Barta's bound for the XXZ model on a 20-site fragment of the simple cubic lattice

For 20 spins 1/2, H = Σ (SᵢˣSⱼˣ + SᵢʸSⱼʸ + 0.5 SᵢᶻSⱼᶻ) over 30 bonds: 1–2, 1–9, 2–3, 2–10, 3–4, 3–11, 4–12, 5–6, 5–9, 5–15, 6–7, 6–10, 7–8, 7–11, 8–12, 8–16, 9–10, 9–13, 9–17, 10–11, 10–18, 11–12, 11–19, 12–14, 12–20, 15–17, 16–20, 17–18, 18–19, 19–20. Bound the lowest energy E with total Sᶻ = 0, and the step from E to the lowest energy with Sᶻ = 1.

Bounds are rounded outwards (lower ones down, upper ones up) unless marked “about”, and the stars' minima are rounded down. Errors and the step's range come from the printed bounds.

Rotating the sublattice {1,3,5,7,10,12,13,16,17,19} by π about z (Marshall) makes every exchange element −1/2, so E ≥ min Hψ/ψ for any ψ > 0 on the 184,756 configurations with 10 spins down. If a counts antiparallel bonds, ψ = 1 has Hψ/ψ = 3.75 − 0.75a. As a is at most 30 and averages 30×2×10×10/(20×19) = 300/19, −18.75 ≤ E ≤ −8.092.

Take ψ = tᵃ with t = 1.18. Exchanging an antiparallel bond's spins adds −½t^(the change in a) to the diagonal energy. The worst configuration at 14 of the 25 values of a:
a | configurations | down spins of the worst | Hψ/ψ
30 | 2 | {1,3,5,7,10,12,13,16,17,19} | −3.75 − ½(6t⁻³ + 9t⁻⁴ + 2t⁻⁵ + 10t⁻⁶ + 3t⁻⁸) ≥ −10.586
27 | 20 | {2,3,5,7,10,12,13,16,17,19} | −3 − ½(t³ + t⁻¹ + t⁻² + 4t⁻³ + 13t⁻⁴ + t⁻⁵ + 5t⁻⁶ + t⁻⁸) ≥ −10.452
25 | 112 | {1,3,6,7,9,12,15,16,18,19} | −2.5 − ½(t + 2 + 9t⁻² + 5t⁻³ + 4t⁻⁴ + t⁻⁵ + 3t⁻⁶) ≥ −10.650
23 | 720 | {1,3,6,7,12,13,15,16,18,19} | −2 − ½(3t² + t + 2 + 3t⁻¹ + 5t⁻² + 3t⁻³ + 2t⁻⁴ + t⁻⁵ + 3t⁻⁶) ≥ −10.949
21 | 3676 | {1,3,6,10,11,12,13,15,16,18} | −1.5 − ½(3t² + 6 + 6t⁻¹ + 4t⁻² + 2t⁻³) ≥ −11.176
19 | 12,324 | {2,3,5,7,9,11,14,16,17,19} | −1 − ½(t⁴ + t³ + 2t² + 9 + 6t⁻¹) ≥ −11.226
18 | 19,076 | {1,3,5,7,9,11,14,16,17,19} | −0.75 − ½(3t⁴ + 2t² + 2t + 7 + 4t⁻¹) ≥ −11.426
17 | 24,992 | {1,3,4,5,7,9,11,16,17,19} | −0.5 − ½(3t⁴ + t³ + 2t² + t + 6 + 4t⁻¹) ≥ −10.907
15 | 28,380 | {2,3,4,6,10,13,14,15,16,18} | −½(3t⁴ + 2t³ + 4t² + 2t + 2 + 2t⁻¹) ≥ −10.364
13 | 15,884 | {2…6,10,14,15,16,18} | 0.5 − ½(5t⁴ + 2t³ + 2t² + 3t + 1) ≥ −9.653
11 | 4572 | {2,3,6,7,10,11,13,15,18,19} | 1 − ½(t⁸ + t⁶ + 2t⁴ + 2t³ + 3t² + 2t⁻¹) ≥ −8.748
9 | 768 | {1,4,5,8,9,12,13,14,15,17} | 1.5 − ½(t⁸ + t⁶ + 3t⁴ + 2t³ + t² + t) ≥ −7.567
7 | 72 | {1,2,3,5,6,7,9,10,11,13} | 2 − ½(3t⁶ + 2t⁴ + 2t³) ≥ −5.632
4 | 2 | {1,2,5,6,9,10,13,15,17,18} | 2.75 − ½(t⁸ + 3t⁴) ≥ −2.038
The other values of a give at least −11.378, so E ≥ −11.426.

For comparison, a star of d bonds with Sᶻ = m has its lowest level at −Δ/4 − ½√((d+1)²/4 + (Δ² − 1)m²) if |m| ≤ (d − 1)/2, where Δ = 0.5 is the zz coupling. Its polarized states, at Δd/4, lie higher. H is the sum of the stars of 1, 2, 3 and 5 bonds around {1,3,5,7,10,12,13,16,17,19}, with the minima −0.125 − 2/4, −0.125 − ½√(1.5² − 0.75×0.5²), −0.125 − 4/4 and −0.125 − 6/4, so E ≥ −0.625 − 2×0.844 − 5×1.125 − 2×1.625 = −11.188.

The eigenvector certifies −9.55235 ≤ E ≤ −9.55234. Barta's and Rayleigh's bounds, each optimized, with parameters counted after symmetry and errors relative to that upper end:
  tᵃ (1 parameter, 0.3 s): −11.394 (19%) and −9.256 (3.1%)
  a factor per bond (12 parameters, 0.4 s): −10.563 (11%) and −9.392 (1.7%)
  + pairs at distance 2 (30 parameters, 1 s): −10.206 (6.8%) and −9.499 (0.56%)
  + all pairs (62 parameters, 6 s): −9.980 (4.5%) and −9.533 (0.20%)
Rayleigh's best t is about 1.241, and at its unrounded value Barta's bound is about −12.2.

With 9 spins down, such functions give [−9.904, −9.431]. So by them alone the step lies between −9.904 + 9.533 = −0.371 and −9.431 + 9.98 = 0.549, which doesn't even show its sign. That sector's eigenvector certifies [−9.45196, −9.45195], and the two eigenvectors narrow the difference to [0.10038, 0.1004].